A massless particle in the Gaussian well in one dimension: local-energy bounds for a nonlocal operator

In the continuum in one dimension (ħ = c = 1), H = |p| + V(r), where |p| = √(−∇²), r = |x| and V = −4e^(−r²). Bound the lowest level E for even parity and odd parity. Gaps are relative to the binding energy.

Bounds are rounded outwards (lower ones down, upper ones up). Gaps come from the printed numbers.

Dividing out x turns the odd sector into the radial problem in D = 3 dimensions, and the even one has D = 1. The kernel of |p| is negative off the diagonal, so Barta's inequality survives: E ≥ inf L, with L = V + (|p|ψ)/ψ, for any positive ψ. Take ψ = z^h Q(z), with z = a²/(a² + r²), h = (D + 1)/2 and a polynomial Q. Since z^h is the Poisson kernel, |p| acts on it by a derivative in a, and further derivatives give |p|z^(h+j) = z^h Tⱼ(z)/a, with T₀ = 2hz − 1 and Tⱼ₊₁ = Tⱼ + [Tⱼ/2 − (1 − z)(hTⱼ + zTⱼ′)]/(h + j). For each number of terms, a is chosen anew and linear programs choose Q, which is rounded to integers, and interval arithmetic proves each infimum. The tables show L at a few radii, the Ritz upper bound from the same functions, and the gap between the two bounds.

For even parity, D = 1, and the recursion starts with T₀ = −1 + 2z, T₁ = −1/2 − 2z + 4z², T₂ = −3/8 − 3z/4 − 3z² + 6z³ and T₃ = −5/16 − z/2 − z² − 4z³ + 8z⁴.
- a = 0.8 and Q = 1 give L = V + (−5 + 10z)/4 ≥ −2.75, tightest at r = 0. This ψ has ⟨|p|⟩ = 5/8 and ⟨V⟩ ≈ −3.0630.
- a = 1 and Q = 5 + 16z give L = V + (−13 − 22z + 64z²)/Q ≥ −2.62, tightest at r = 0.
- a = 1.2 and Q = 4 − 3z + 21z² give L = V + (−415 − 70z − 3000z² + 5040z³)/(48Q) ≥ −2.5369, tightest at r ≈ 0.39.
- a = 1.2 and Q = 19 − 32z + 108z² − 14z³ give L = V + (−1565 + 1120z − 17520z² + 28160z³ − 4480z⁴)/(48Q) ≥ −2.5319, tightest at r ≈ 0.31.
- a = 1.2 and Q = 252 + 93z + 366z² + 1647z³ − 956z⁴ + 158z⁵ give L ≥ −2.52799, tightest at r = 0.
terms | L(0.05) | L(0.15) | L(0.3) | L(0.6) | L(1.5) | lower | upper | gap | lower bound's time
1 | −2.75 | −2.75 | −2.71 | −2.44 | −1.12 | −2.75 | −2.438 | 12% | 5 ms
2 | −2.619 | −2.618 | −2.605 | −2.467 | −1.803 | −2.62 | −2.5259 | 3.7% | 0.2 s
3 | −2.5278 | −2.5303 | −2.5354 | −2.5282 | −2.4943 | −2.5369 | −2.52779 | 0.36% | 0.2 s
4 | −2.5302 | −2.5309 | −2.5318 | −2.5268 | −2.5178 | −2.5319 | −2.52779 | 0.16% | 0.2 s
6 | −2.52798 | −2.52798 | −2.52798 | −2.52791 | −2.52482 | −2.52799 | −2.527817 | 0.0068% | 0.3 s
With up to eight terms Ritz reaches −2.527817, which leaves a gap of 0.0068% of the binding energy, itself about 2.53.

For odd parity, D = 3, and the recursion starts with T₀ = −1 + 4z, T₁ = −1/4 − 2z + 6z², T₂ = −1/8 − z/2 − 3z² + 8z³ and T₃ = −5/64 − z/4 − 3z²/4 − 4z³ + 10z⁴.
- a = 1 and Q = 1 give L = V + (−1 + 4z) ≥ −1, tightest at r = 0 and ∞. This ψ has ⟨|p|⟩ = 3/2 and ⟨V⟩ ≈ −2.16937.
- a = 1.2 and Q = 4 − 5z + 9z² give L = V + (−155 + 860z − 2280z² + 2880z³)/(48Q) ≥ −0.82, tightest at r ≈ 0.70.
- a = 1.2 and Q = 11 − 26z + 54z² − 19z³ give L = V + (−3125 + 23600z − 97200z² + 162560z³ − 60800z⁴)/(384Q) ≥ −0.744, tightest at r ≈ 0.84.
- a = 1.5 and Q = 104 − 271z + 818z² − 876z³ + 813z⁴ − 72z⁵ give L ≥ −0.71541, tightest at r ≈ 0 and 0.78.
- With two terms the search removed under 15% of the error, so no bound is listed.
terms | L(0.12) | L(0.4) | L(0.8) | L(1.5) | L(4) | lower | upper | gap | lower bound's time
1 | −1.000 | −0.960 | −0.670 | −0.191 | −0.765 | −1 | −0.6693 | 46% | 4 ms
3 | −0.617 | −0.734 | −0.807 | −0.394 | −0.559 | −0.82 | −0.7140 | 15% | 0.2 s
4 | −0.738 | −0.729 | −0.743 | −0.575 | −0.495 | −0.744 | −0.7145 | 4.1% | 0.2 s
6 | −0.71541 | −0.71535 | −0.71537 | −0.71510 | −0.5988 | −0.71541 | −0.714519 | 0.12% | 0.3 s
With up to eight terms Ritz reaches −0.714519, which leaves a gap of 0.12% of the binding energy, itself about 0.715.

The step from even parity to odd parity is between 1.8124 and 1.8135.